Bose–Bose mixture on the two-leg ladder at filling 1/2 + 1/2

Each site of the infinite two-leg ladder holds any number of bosons a and b, with n = n_a + n_b. A site has 2 leg bonds and 1 rung bond.
H = −Σ_leg K_ij − Σ_rung K_ij + Σ u_i, with K_ij = a_i†a_j + b_i†b_j + h.c. and u = 10n_a(n_a − 1) + 20n_b(n_b − 1) + 30n_a n_b.
Bound e, the lowest energy per site at mean density ⟨n_a⟩ = 1/2 and ⟨n_b⟩ = 1/2.

Bounds and percentage ranges are rounded outwards (lower ends down, upper ends up). Gaps and other percentages come from the printed numbers.

Anderson's bound writes H as a sum of overlapping cluster Hamiltonians h, each at least its lowest level. A chemical potential handles the density: replacing u by v = u − 1.73n_a − 2.12n_b shifts e by −1.925. Each h conserves N = Σ n, so small N can be diagonalized (levels at or near the minimum are rounded down, to certified floors). For the tail of large N, h is bounded by a sum of one-site floors, since ±K_ij ≤ n_i + n_j, and minimizing over the composition gives u ≥ 10n² − 10n_a − 20n_b. Of the coefficients of n_a and n_b, the lower is used for n.
A leg bond has h = −K₁₂ + (1/3)(v₁ + v₂). On |a, b⟩, |ab, 0⟩ (symmetrized) it is [−77/60, −2; −2, 523/60]. For N = 0…4 the lowest levels, with their (N_a, N_b), are 0, −1.7067 (0, 1), −1.7074 (2, 0), 2.743 (3, 0), 9.531 (4, 0). For whole n the floor is (10/3)n² − (628/75)n ≥ 8n − 1456/75 on each end, so h ≥ 8N − 2912/75, which is at least 1.1733 from N = 5 on.
A rung bond has the same h as a leg bond.
So e ≥ 1.925 − 1.7074 + 1/2 × (−1.7074) ≥ −0.637.

For the star of bonds around a site, let h be 0.8u − 7.96n_a − 8.19n_b at the centre, plus the mean of 0.13u − 0.46n_a − 0.44n_b − K over its 2 leg neighbours, plus 0.07u − 0.23n_a − 0.22n_b − 0.5K for its rung neighbour. For N = 0…7 the lowest levels, with their (N_a, N_b), are 0, −8.283 (0, 1), −8.64 (0, 2), −8.901 (0, 3), −9.0608 (2, 2), −8.373 (5, 0), −7.422 (6, 0), −6.183 (7, 0), and none is below −4.303 from there to N = 14. For whole n the floor is 8n² − 25.69n ≥ 3n − 25.38 on the centre, 0.65n² − 2.02n ≥ 3n − 9.68 on each of 2 tips and 0.7n² − 2.12n ≥ 3n − 9.28 on one tip, so h ≥ 3N − 54.02, which is at least −9.02 from N = 15 on. The stars add up to H with u replaced by u − 8.65n_a − 8.85n_b, so e ≥ 8.75 − 9.0608 ≥ −0.311.

Trial states bound e from above. The best Gutzwiller product of one-site states that was found without phase separation has n = 1. On-site energy 0 and hopping 0 give e ≤ 0.000. Products of clusters of 2 sites, holding all the rung bonds, give −0.074. Matrix-product states of bond dimension 2, 4, 8 and 12 give −0.081, −0.187, −0.215 and −0.216. Separating the species, each at density 1, in a matrix-product state, gives 1/2 × (−0.311) + 1/2 × (−0.151), or e ≤ −0.231.

In the table, a cluster's bonds first have equal weights within a class, each with its share of its ends. Then each u, n_a, n_b and bond gets its own weight. The chemical potential is optimized for every entry. Sectors up to the listed N (lower for a row's smaller clusters) are certified one by one, on symmetric states, which hold the lowest level by Perron–Frobenius. Gaps from the reweighted bounds to −0.231 are relative to T = 0.476, the size of the hopping energy in the phase-separated state.
clusters | sites | N ≤ | states in the largest sector | e ≥ (equal) | e ≥ (reweighted) | gap | seconds
bonds | 2, 2 | 18 | 50 | −0.636 | −0.636 | 85% | 2
pairs of adjacent bonds of one class + rung bonds | 3, 2 | 10 | 225 | −0.529 | −0.485 | 53% | 2
stars | 4 | 16 | 13925 | −0.354 | −0.308 | 16% | 82
4-rings | 4 | 10 | 784 | −0.380 | −0.380 | 31% | 1

Once averaged over the lattice's symmetries, a state has the same ⟨n⟩, ⟨u⟩ and ⟨K⟩ throughout each class, and reweighting exploits that. The optimum of the equally weighted stars has these uncertified averages:
part | averages | its best share of the class's u or K
α: 1 site of degree 3 | ⟨n⟩ = 1.00, ⟨u⟩ = 0.50 | 0.80
β: 2 sites of degree 1 | ⟨n⟩ = 1.00, ⟨u⟩ = 0.24 | 0.13
γ: 1 site of degree 1 | ⟨n⟩ = 1.00, ⟨u⟩ = 0.24 | 0.07
2 leg bonds α–β | ⟨K⟩ = 0.48 | 1.00
1 rung bond α–γ | ⟨K⟩ = 0.48 | 1.00
After reweighting, ⟨u⟩ = 0.37 on sites, ⟨K⟩ = 0.45 on leg bonds and ⟨K⟩ = 0.45 on rung bonds. Leaving the weights of n or of u unoptimized gives −0.334 or −0.353. With all weights free, also making equivalent sites agree on every P(n) up to n = 4 gives −0.305. At the reweighted optimum (−0.308) the 4-site cluster has N = 4. Thus −0.305 ≤ e ≤ −0.231, and the Gutzwiller bound is too high by 48% to 65% of T.

With the hopping scaled by s, using reweighted 4-rings:
s | e ≥ | Gutzwiller e ≤
1/4 | −0.024 | 0.000
1/2 | −0.095 | 0.000
3/4 | −0.213 | 0.000
5/4 | −0.596 | 0.000
3/2 | −0.858 | 0.000
2 | −1.516 | −0.252
As e is concave in s, the true hopping energy at s = 1 is at least (−0.858 + 0.231)/0.5 = −1.254 and at most (−0.231 + 0.024)/0.75 = −0.276.